Exactly solvable pieces for the spin-3/2 Heisenberg model on the hyperhoneycomb lattice, J = (1/4, 1)

Spins 3/2 sit on the infinite hyperhoneycomb lattice (the three-coordinated net (10,3)-b). Its 3D cell has four sites (A1 to A4), and A2(0,1,0) is A2 shifted by (0,1,0) cells. Each cell's six bonds form two symmetry classes:
class 1, J₁ = 1/4: A1–A4, A2–A3 (making dimers)
class 2, J₂ = 1: A1–A2, A1–A2(0,1,0), A3–A4(0,0,−1), A3–A4(1,0,−1) (making chains)
H = Σ J Sᵢ·Sⱼ counts each bond once, with ħ = 1. Bound the ground-state energy per site, e.

Decimal bounds are rounded outwards (lower ones down, upper ones up). Gaps and percentages come from the printed numbers.

Let cₖ be the mean of ⟨S·S⟩ over class k. The classes have 1/2 and 1 bonds per site, so e = (1/8)c₁ + c₂. An operator inequality on a small piece, averaged over its symmetry copies, constrains c₁ and c₂ in any state. Minimizing e under such constraints gives a lower bound. A piece's sites are numbered as listed, and a sum of spins shares its letter with its quantum number.

Single bonds allow −15/4 ≤ c₁, c₂ ≤ 9/4, so e ≥ −135/32, with the optimum c = (−15/4, −15/4).

Stars.
(a) On the two-arm star {A1, A2, A2(0,1,0)}, K = S₂+S₃ and T = S₁+K give S₁·K = (1/2)T(T+1) − (1/2)K(K+1) − 15/8, with minimum −6 at (K, T) = (3, 3/2) (next −9/2 at (2, 1/2), then −7/2 at (3, 5/2)). Its two bonds of class 2 give 2c₂ ≥ −6, which the last optimum's −15/2 violates.
(b) On the three-arm star {A1, A2, A4, A2(0,1,0)}, K = S₂+S₃+S₄ and T = S₁+K give S₁·K = (1/2)T(T+1) − (1/2)K(K+1) − 15/8, with minimum −33/4 at (K, T) = (9/2, 3) (next −27/4 at (7/2, 2), then −21/4 at (5/2, 1)). Its bonds 1–3 (class 1) and 1–2, 1–4 (class 2) give c₁ + 2c₂ ≥ −33/4, which the last optimum's −45/4 violates.
By (a) and (b), e = (3/8)(2c₂) + (1/8)(c₁ + 2c₂) ≥ −9/4 − 33/32 = −105/32, now at c = (−9/4, −3).

Trial states give upper bounds.
Put A2 and A4 down and A1 and A3 up in every cell. Then 2 of 2 and 4 of 4 bonds are antiparallel, so c = (−9/4, −9/4) and e ≤ −81/32 = −2.53125.
On each antiparallel bond of class 2, with i up and j down, now apply exp(−2iθ SˣᵢSʸⱼ), and write s = sin θ, u = cos θ. These gates commute, and a partner of spin S shortens a site's mean spin by u^(2S). Summing 2S over a site's partners gives m = 6. With g = uᵐ⁻¹, a gated bond's ⟨S·S⟩ is multiplied by gᵢgⱼ + s(gᵢ + gⱼ), and any other's by u^(2S) for each partner that its ends don't share:
  c₁ = −(9/4)u¹²
  c₂ = −(9/4)u¹⁰ − (9/2)su⁵
At s = 0.16, c ≈ (−1.92578, −2.65117) and e ≤ −2.8918.

Each row keeps the pieces above it, except in the last column. Gaps run from the exact fractions above to the −2.8918 of the gated state, relative to its magnitude.
pieces added | inequalities kept for these pieces (the strongest for each left side) | e ≥ | gap | e ≥ from these and single bonds
single bonds | 4 | −4.2188 | 46% | −4.2188
stars | 3 | −3.2813 | 13% | −3.2813
Of the inequalities kept in all rows together, one isn't printed above, as no bound in the table needs it.

So −3.2813 ≤ e ≤ −2.8918. The gated state leaves slack 0.6977 in (a) and 1.0219 in (b). Multiplied by 3/8 and 1/8, that is 67% and 33% of the gap of 0.3895. With e ≤ −2.8918, the inequalities above force −3.289 ≤ c₁ ≤ 0.866; −3.000 ≤ c₂ ≤ −2.480. Separable pairs have c₂ ≥ −9/4, so there are entangled bonds in class 2.

Varying J₁ alone needs no new inequality. The bound is then a broken line:
J₁ | optimal c | e ≥
0 to 1 | (−9/4, −3) | −3 − (9/8)J₁
1 to 2 | (−15/4, −9/4) | −9/4 − (15/8)J₁